Entropy of the lattice gas with at most two particles to a bond on the Lieb lattice

The infinite Lieb lattice has sites A, B and C in each cell (x,y). The bonds are A–B, A–B(−1,0), A–C, A–C(0,−1) and their translates, where a bare letter means cell 0. Each site holds n = 0 to 2 particles, and cᵢⱼ is 1 if nᵢ + nⱼ > 2 and otherwise 0. The Boltzmann weight has a factor (1 − cᵢⱼ) for each bond. Z sums these weights on a box of N sites with free boundaries. Bound p = lim (ln Z)/N, the entropy per site.

Bounds are rounded outwards (lower ones down, upper ones up). Gaps and percentages come from the printed numbers.

Give the states 0, 1, 2 independent probabilities (1, 0, 0) on A; (1/3, 1/3, 1/3) on B and C, which breaks no exclusion. No state has an entropy above p, so p ≥ 0.7324.

Order the sites by y, then x, then letter, and write the weight as a product of one factor W per site, which depends on that site and on a few earlier ones, its shield. Summing over the last site turns its W into a number R(shield), and so on backwards, so each site multiplies Z by between min R and max R. Moving a positive factor from some sites in one W to their translates in another leaves p unchanged, and can make R more even. Each site is numbered 0, and its shield 1, 2, … is the first k of its list, but always includes those before the semicolon, with which it interacts.
A: B(−1,0), C(0,−1); C(1,−1), C(−1,0), C(2,−1), C(−2,0), C(3,−1)
B: A; C(1,−1), C(2,−1), C(3,−1), C(−1,0), C(4,−1), C(−2,0)
C: A; C(−1,0), C(−2,0), B, C(1,−1), C(2,−1), C(−3,0)
States that break an exclusion within the shield cannot occur, and are left out.

With nothing moved, only the sites that interact with site 0 matter.
A: W = (1 − c₀₁)(1 − c₀₂), so R(00) = 3, R(01) = R(10) = R(11) = 2, and otherwise R = 1.
B: W = (1 − c₀₁), so R(0) = 3, R(1) = 2, R(2) = 1.
C: W = (1 − c₀₁), so R(0) = 3, R(1) = 2, R(2) = 1.
Hence 1 × 1 × 1 ≤ e^(3p) ≤ 3 × 3 × 3, and 0.000 ≤ p ≤ 1.099.

At k = 1, move factors from 2 of A to 0 of C; 1 of B to 0 of A; 1 of C to 0 of A and 1 of A to 0 of B.
A: W = (1 − c₀₁)(1 − c₀₂) · (12/13)^n₂ · (21/25)^(n₀ + n₀²) · (29/34)^n₀ · (33/31)^(n₁²) · (31/28)^(n₂²) · (17/20)^(n₀²), so R(00) = 1 + 0.512 + 0.133 = 1.645, R(01) = 1.545, R(02) = 1.280, R(10) = 1.609, R(11) = 1.644, R(12) = 1.363, R(20) = 1.284, R(21) = 1.312, R(22) = 1.644.
B: W = (1 − c₀₁) · (25/21)^n₁ · (31/33)^(n₀²) · (20/17)^(n₁²), so R(0) = 1 + 0.939 + 0.779 = 2.718, R(1) = 1.4006 + 1.3157 ≈ 2.716, R(2) = 2.715.
C: W = (1 − c₀₁) · (13/12)^n₀ · (34/29)^n₁ · (28/31)^(n₀²) · (25/21)^(n₁²), so R(0) = 1 + 0.9785 + 0.7811 ≈ 2.760, R(1) = 1.3957 + 1.3657 ≈ 2.761, R(2) = 2.761.
Hence, rounding outwards, 1.280 × 2.714 × 2.759 ≤ e^(3p) ≤ 1.645 × 2.719 × 2.762, and 0.753 ≤ p ≤ 0.838.

Next, arbitrary moved factors are optimized for each side separately, the lower one by a local search. The upper bound is then the Markov entropy decomposition, which replaces the entropy per site by that of a site given its shield. Gaps are relative to Δ ≈ 0.809, the midpoint of the best bounds.
k | shield states | p ≥ | p ≤ | gap/Δ | time
1 | 15 | 0.797 | 0.838 | 5.1% | 0.2 s
2 | 27 | 0.8022 | 0.8115 | 1.1% | 0.2 s
3 | 81 | 0.8078 | 0.8093 | 0.19% | 0.2 s
4 | 216 | 0.80831 | 0.80920 | 0.11% | 0.3 s
5 | 648 | 0.80877 | 0.80890 | 0.016% | 0.6 s
6 | 1,944 | 0.808819 | 0.808872 | 0.0066% | 5 s
7 | 5,832 | 0.808848 | 0.808860 | 0.0015% | 49 s

Adding C(2,−1) for A, C(−1,0) for B and C(1,−1) for C at k = 5 divides the gap by 6.8, while adding C(−1,0) for A, C(3,−1) for B and B for C at k = 4 removes 41% of it. The Bethe approximation, 0.808842, lies 0.00074% of Δ below the best lower bound. At k = 4, the upper bound is 1.099 with nothing moved, 0.8375 with one-site factors, 0.80970 with pairs and 0.80920 with triples, as with all factors.

The local distribution that attains the k = 7 upper bound has, uncertified, ⟨nᵢ⟩ = 0.605, against 0.667 in the product state. With an added weight w^(nᵢ) for each site, the bounds on p are these.
w | product state ≥ | k = 4 ≥ | k = 4 ≤
4/5 | 0.594 | 0.68211 | 0.68255
7/8 | 0.647 | 0.73081 | 0.73140
10/11 | 0.670 | 0.75238 | 0.75304
1 | 0.732 | 0.80831 | 0.80920
11/10 | 0.797 | 0.8674 | 0.8687
8/7 | 0.825 | 0.8922 | 0.8934
5/4 | 0.891 | 0.9523 | 0.9538